Jaynes–Cummings–Hubbard model on the hexagonal close-packed lattice at filling 1

Each site of the infinite hexagonal close-packed lattice holds any number of photons a, and one two-level atom with lowering operator σ, so that n = a†a + σ†σ counts excitations. A site has 6 in-plane bonds and 6 interlayer bonds.
H = −Σ_in-plane K_ij − ½ Σ_interlayer K_ij + Σ u_i, with K_ij = a_i†a_j + h.c. and u = −30(a†σ + σ†a).
Bound e, the lowest energy per site at mean density ⟨n⟩ = 1.

Bounds and percentage ranges are rounded outwards (lower ends down, upper ends up). Gaps and other percentages come from the printed numbers.

Anderson's bound writes H as a sum of overlapping cluster Hamiltonians h, each at least its lowest level. A chemical potential handles the density: replacing u by v = u + 24n shifts e by 24. Each h conserves N = Σ n, so small N can be diagonalized (levels at or near the minimum are rounded down, to certified floors). For the tail of large N, h is bounded by a sum of one-site floors, since ±K_ij ≤ n_i + n_j, and a tangent to the lower polariton, −30√n, gives u ≥ −45/2 − 10n.
An in-plane bond has h = −K₁₂ + (1/9)(v₁ + v₂). On |σ, σ⟩, |a, σ⟩, |a, a⟩, |aσ, 0⟩, |a², 0⟩ (symmetrized) it is [16/3, −(10/3)√2, 0, 0, 0; −(10/3)√2, 16/3, −(10/3)√2, −1, 0; 0, −(10/3)√2, 16/3, 0, −2; 0, −1, 0, 16/3, −(10/3)√2; 0, 0, −2, −(10/3)√2, 16/3]. For N = 0…5 the lowest levels are 0, −1.204, −1.9422, −1.861, −1.503, −0.979. For whole n the floor is (5/9)n − 2.5 ≥ 0.53n − 2.5 on each end, so h ≥ 0.53N − 5, which is at least −1.82 from N = 6 on.
An interlayer bond has 1/2 times the h of an in-plane bond.
So e ≥ −24 + 3 × (−1.9422) + 3 × (−0.9711) ≥ −32.740.

Trial states bound e from above. The best Gutzwiller product of one-site states that was found has probabilities P(0), P(1), … ≈ 0.168, 0.678, 0.141, 0.012, 0.001, <0.001, … with |⟨a⟩| = 0.70 and |⟨σ⟩| = 0.41. From its unrounded amplitudes, on-site energy −26.909 and hopping −4.402 give e ≤ −31.311. Products of clusters of 2 sites, holding 1/6 of the in-plane bonds, give −31.317. Those of 3 sites, holding 1/3 of the in-plane bonds, give −31.324.

In the table, a cluster's bonds first have equal weights within a class, each with its share of its ends. Then each u, n and bond gets its own weight. The chemical potential is optimized for every entry. Sectors up to the listed N are certified one by one, on symmetric states, which hold the lowest level by Perron–Frobenius. A 4-clique is four mutually bonded sites. Gaps from the reweighted bounds to −31.324 are relative to T = 4.39, the size of the hopping energy in the cluster product.
clusters | sites | N ≤ | states in the largest sector | e ≥ (equal) | e ≥ (reweighted) | gap | seconds
bonds | 2, 2 | 18 | 37 | −32.740 | −32.740 | 32% | 0.2
pairs of adjacent bonds of one class | 3, 3 | 10 | 211 | −32.286 | −32.248 | 21% | 0.7
triangles | 3, 3, 3 | 10 | 211 | −32.238 | −32.236 | 21% | 0.7
4-cliques | 4 | 15 | 1746 | −31.996 | −31.990 | 15% | 1

For the 4-cliques, leaving the weights of n or of u unoptimized gives −31.993 or −31.996. With all weights free, also making equivalent sites agree on every P(n) up to n = 4 gives −31.989. At the reweighted optimum (−31.990) the 4-site cluster has N = 4, and P(n) ≈ 0.123, 0.758, 0.115, 0.004, <0.001, … on a site of degree 3, against 0.166, 0.680, 0.141, 0.012, 0.001, <0.001, … in the cluster product. Thus −31.989 ≤ e ≤ −31.324, and the Gutzwiller bound is too high by 0.29% to 16% of T.

With the hopping scaled by s, using reweighted 4-cliques:
s | e ≥ | Gutzwiller e ≤
1/4 | −30.085 | −30.000
1/2 | −30.401 | −30.000
3/4 | −31.038 | −30.370
5/4 | −33.175 | −32.517
3/2 | −34.511 (limited by the tail) | −33.877
2 | −37.466 | −36.878
As e is concave in s, the true hopping energy at s = 1 is at least (−37.466 + 31.324)/1 = −6.142 and at most (−31.324 + 30.401)/0.5 = −1.846.